Cutting a C₁₂H₁₀ hydrocarbon with two squares into fragments: lower bounds in the Hubbard model

The molecule is C₁₂H₁₀, with the SMILES C=CC=C1C=C(C2=CC=C2)C1=C. Its 12 carbons, numbered in that order, have one π orbital each, and the 13 bonds are 1–2–…–10, 11–12, 4–11, 6–11 and 7–10. The Hamiltonian is H = −Σ tᵢⱼhᵢⱼ + U Σ nᵢ↑nᵢ↓, where hᵢⱼ = Σσ (c†ᵢσ cⱼσ + h.c.) hops along a bond. The hopping tᵢⱼ is 1.1 on 1–2, 3–4, 5–6 and 11–12, 0.9 on 2–3, 4–5, 4–11, 6–7 and 6–11, and 1 on the other bonds, with U = 8.

We bound E₀, the lowest energy of this finite lattice model with 12 π electrons, using interacting pieces of at most six atoms.

Bounds are rounded outwards (lower ones down, upper ones up, after a tiny safety margin that can shift even round values). Gaps and percentages come from the printed numbers.

From above, the best determinant found, which breaks spin symmetry with |n↑ − n↓| up to 0.96, gives −3.132 and a Lanczos vector of spin 0 over 853,776 determinants gives E₀ ≤ −4.214, with a hopping energy of −7.80. For a lower bound, put xᵢ = nᵢ − 1 and qᵢ = xᵢ²/2. Since Σxᵢ = 0, the on-site terms equal 8Σqᵢ. If H is cut into pieces, E₀ is at least the sum of their lowest eigenvalues, each taken over all electron numbers N and spins S (Anderson's bound).

Start with the bonds. Each term is shared equally among those of the 13 pieces that contain it. Like pieces share a row.

piece | how many | N, S | energy ≥
−1.1h₁₂ + 8q₁ + 4q₂ | 1 | 2, 0 | −0.720216
−0.9h₂₃ + 4(q₂ + q₃) | 1 | 2, 0 | −0.690725
−1.1h₃₄ + 4q₃ + (8/3)q₄ | 2 | 2, 0 | −1.093366
−0.9h₄₅ + (8/3)q₄ + 4q₅ | 1 | 2, 0 | −0.786450
−0.9h₄,₁₁ + (8/3)(q₄ + q₁₁) | 3 | 2, 0 | −0.906707
−h₇₈ + (8/3)q₇ + 4q₈ | 2 | 2, 0 | −0.936750
−h₈₉ + 4(q₈ + q₉) | 2 | 2, 0 | −0.828428
−1.1h₁₁,₁₂ + (8/3)q₁₁ + 8q₁₂ | 1 | 2, 0 | −0.790372

So E₀ ≥ −0.720216 − 0.690725 − 2×1.093366 − 0.786450 − 3×0.906707 − 2×0.936750 − 2×0.828428 − 0.790372 = −11.424972. The pieces' ground states disagree: ⟨q₁₁⟩ is 0.057 in {11, 12} but 0.101 in {6, 11} (the symmetry-averaged trial state has 0.045). Moving a little of a term to the piece where it contributes the higher energy raises the sum.

The next table tunes the shares, then adds a free-electron piece that spans the whole graph (its minimum is −Σ|one-electron levels|), and then lets overlapping pieces trade terms Sᵢ·Sⱼ, xᵢxⱼ and longer hops that cancel in the sum. A piece that lies inside a larger one is dropped. A linking piece is a bond that those rings miss, with its neighbours if that makes at most six.

pieces | how many | atoms in each | equal | tuned | free piece | trades | gap/hopping energy | seconds
bonds | 13 | 2 | −11.425 | −11.238 | −9.693 | −9.693 | 70% | 3.1
stars (an atom and its neighbours) | 10 | 3–4 | −6.540 | −5.063 | −5.063 | −4.978 | 9.8% | 6.1
connected triples | 18 | 3 | −7.280 | −6.010 | −6.010 | −5.928 | 22% | 9.6
squares with linking pieces | 6 | 4–6 | −5.847 | −4.592 | −4.592 | −4.475 | 3.3% | 16
connected sets of four | 23 | 4 | −6.971 | −4.707 | −4.707 | −4.551 | 4.3% | 24
bonds with all their neighbours | 6 | 4–6 | −5.431 | −4.371 | −4.371 | −4.348 | 1.7% | 46

For the bonds with all their neighbours, the three steps remove 87%, 0% and 2% of the equal shares' gap.

Here is a whole certificate on the bonds with all their neighbours, with the shares from the column “tuned” rounded. One piece is left with no terms. A piece's slack is its mean in the trial state less its bound.

piece | copies | N, S | energy ≥ | slack
−1.1h₁₂ − 0.9h₂₃ − 0.45h₃₄ + 8(q₁ + q₂) + 6.6q₃ − 0.3q₄ | 1 | 4, 0 | −0.969 | 0.028
0.1(q₃ + q₄) | 1 | 2, 0 or 2, 1 | −0.001 | 0.009
−0.65(h₃₄ + h₄,₁₁) − 0.6h₄₅ − 0.2h₅₆ − 0.25h₆,₁₁ − 0.55h₁₁,₁₂ + 1.3q₃ + 7.75q₄ + 3.15q₅ − 0.15q₆ + 4q₁₁ + 3.95q₁₂ | 1 | 6, 0 | −0.993 | 0.058
−0.3h₄₅ − 0.25h₄,₁₁ − 0.9h₅₆ − 0.4h₆₇ − 0.65h₆,₁₁ − 0.55h₁₁,₁₂ + 0.45q₄ + 4.85q₅ + 8.2q₆ − 0.05q₇ + 4q₁₁ + 4.05q₁₂ | 1 | 6, 0 | −1.008 | 0.066
−0.5h₆₇ − (h₇₈ + h₇,₁₀ + h₈₉ + h₉,₁₀) − 0.05q₆ + 8.05q₇ + 8(q₈ + q₉ + q₁₀) | 1 | 5, 1/2 | −1.415 | 0.011

So E₀ ≥ −0.969 − 0.001 − 0.993 − 1.008 − 1.415 = −4.386. The slacks add up to 0.172, which is this certificate's gap, and 38% of that lies in the piece on {4, 5, 6, 7, 11, 12}. The best entry in the table of all the cuts gives −4.348 ≤ E₀ ≤ −4.214.